Quantum bond vibrations in a C₁₈H₁₂⁻ skeleton with one five-membered ring, two six-membered rings and one eight-membered ring

In a Su–Schrieffer–Heeger model without Coulomb terms, 19 π electrons in all, each of spin ½, move on 18 carbon atoms, bonded along 1–2–3–4–5–6–7–8–9–10–11–12–13–14–15–16–17–18–13, 1–6, 4–14, 5–9. The one-electron matrix h has −t on each of the 21 bonds, and each t is the coordinate of its own untruncated oscillator, with the potential (t − 1)²/κ and the quantum ω. In units of an unstrained bond's hopping, κ = 0.8 and ω = 0.1. Enclose the ground energy E, counted from the free oscillators' zero-point energy.

Bounds are rounded outwards (lower ones down, upper ones up), and both terms of a bond's energy are rounded so as to lower it. The tables' gaps come from the printed numbers.

At t = 1, det(x + h) = x¹⁸ − 21x¹⁶ + 180x¹⁴ − 2x¹³ − 820x¹² + 26x¹¹ + 2165x¹⁰ − 128x⁹ − 3382x⁸ + 306x⁷ + 3044x⁶ − 372x⁵ − 1446x⁴ + 214x³ + 289x² − 44x − 9. The occupied Hückel levels are −2.502, −2.154, −1.792, −1.498, −1.371, −1.116, −0.889, −0.709, −0.317, 0.122, the last singly, which give −24.574. A Lewis structure that doubles 1–6, 2–3, 4–5, 7–8, 9–10, 11–12, 13–18, 14–15, at t = 1.8, gives E ≤ −8·2.8 = −22.4.

At any geometry the electrons' energy is at least −tr|X| + μ, with X = h − μ, and tr|X| ≤ tr(A + XA⁻¹X)/2 for every matrix A > 0. That is quadratic in the t's, so H lies above a set of softened harmonic oscillators. For μ = 0 and a diagonal A, each atom adds −A/2. A bond gains −ct², with c the mean of 1/A on its two atoms, and its ground energy is −c/(1 − κc) + (ω/2)(√(1 − κc) − 1).
A = 2.3, as in McClelland's bound, gives E ≥ −18·1.15 − 21(0.6667 + 0.0097) = −34.9044. Better, take A = 2.2 on the twelve atoms with two bonds and 2.6 on the six atoms with three bonds:
eight bonds of type 2–2: c = 5/11, 1 − κc = 7/11, energy −0.7143 − 0.0102
eight bonds of type 2–3: c = 60/143, 1 − κc = 95/143, energy −0.6316 − 0.0093
five bonds of type 3–3: c = 5/13, 1 − κc = 9/13, energy −0.5556 − 0.0084
So E ≥ −(12·2.2 + 6·2.6)/2 − 8·0.7245 − 8·0.6409 − 5·0.564 = −34.7432.

From above, relaxing the bonds to t = 1 + κp, with p the bond order, moves the levels to −3.60, −3.16, −2.67, −2.25, −2.00, −1.63, −1.37, −1.09, −0.53, 0.24, at an elastic cost of 5.906. From the unrounded levels, that determinant gives E ≤ −30.460, and mixing in states with one phonon and one electron–hole pair gives E ≤ −30.540 (20 ms). The tables give upper minus lower bound relative to the upper bound's gain over Hückel, here 5.966. The choice A = |X|, with μ at the Fermi level, makes the inequality exact at one geometry, but here μ lies on the half-filled level, so |X| is singular. The first two rows are worked above, and the last bound is a separate certificate with a full matrix A.
A | E ≥ | gap
a number | −34.9044 | 73%
by number of bonds | −34.7432 | 70%
optimized (40 ms) | −30.999 | 7.7%

The optimized A leaves frequencies of 0.18 to 0.83 times ω. Against the determinant it loses 0.539, 33% of that in the potential's minimum and 67% in zero-point energy, while the phonon admixture gains 0.080. Uncertified:
bonds | relaxed t | mean t in the lower bound
1–2 | 1.57 | 1.56
1–6 | 1.45 | 1.45
2–3 | 1.48 | 1.48
3–4 | 1.55 | 1.53
4–5, 8–9 | 1.42 | 1.42
4–14 | 1.27 | 1.28
5–6 | 1.43 | 1.43
5–9, 12–13 | 1.37 | 1.37
6–7 | 1.39 | 1.39
7–8 | 1.60 | 1.59
9–10 | 1.45 | 1.43
10–11 | 1.49 | 1.49
11–12 | 1.55 | 1.54
13–14 | 1.43 | 1.42
13–18 | 1.47 | 1.46
14–15 | 1.52 | 1.51
15–16 | 1.53 | 1.53
16–17 | 1.51 | 1.50
17–18 | 1.55 | 1.55

one change | range of relaxed t | E ≥, optimized A | E ≤ | gap
ω = 0.03 | as above | −30.741 | −30.485 | 4.3%
ω = 0.3 | as above | −31.662 | −30.673 | 16%
ω = 0.5 | as above | −32.261 | −30.785 | 24%
ω = 1 | as above | −33.624 | −31.006 | 41%
κ = 0.1 | 1.04 to 1.07 | −25.428 | −25.321 | 14%
κ = 0.2 | 1.08 to 1.15 | −26.236 | −26.068 | 11%
κ = 0.3 | 1.11 to 1.22 | −27.037 | −26.814 | 10%
κ = 1.2 | 1.38 to 1.92 | −34.169 | −33.520 | 7.3%
κ = 1.5 | 1.45 to 2.16 | −36.559 | −35.757 | 7.2%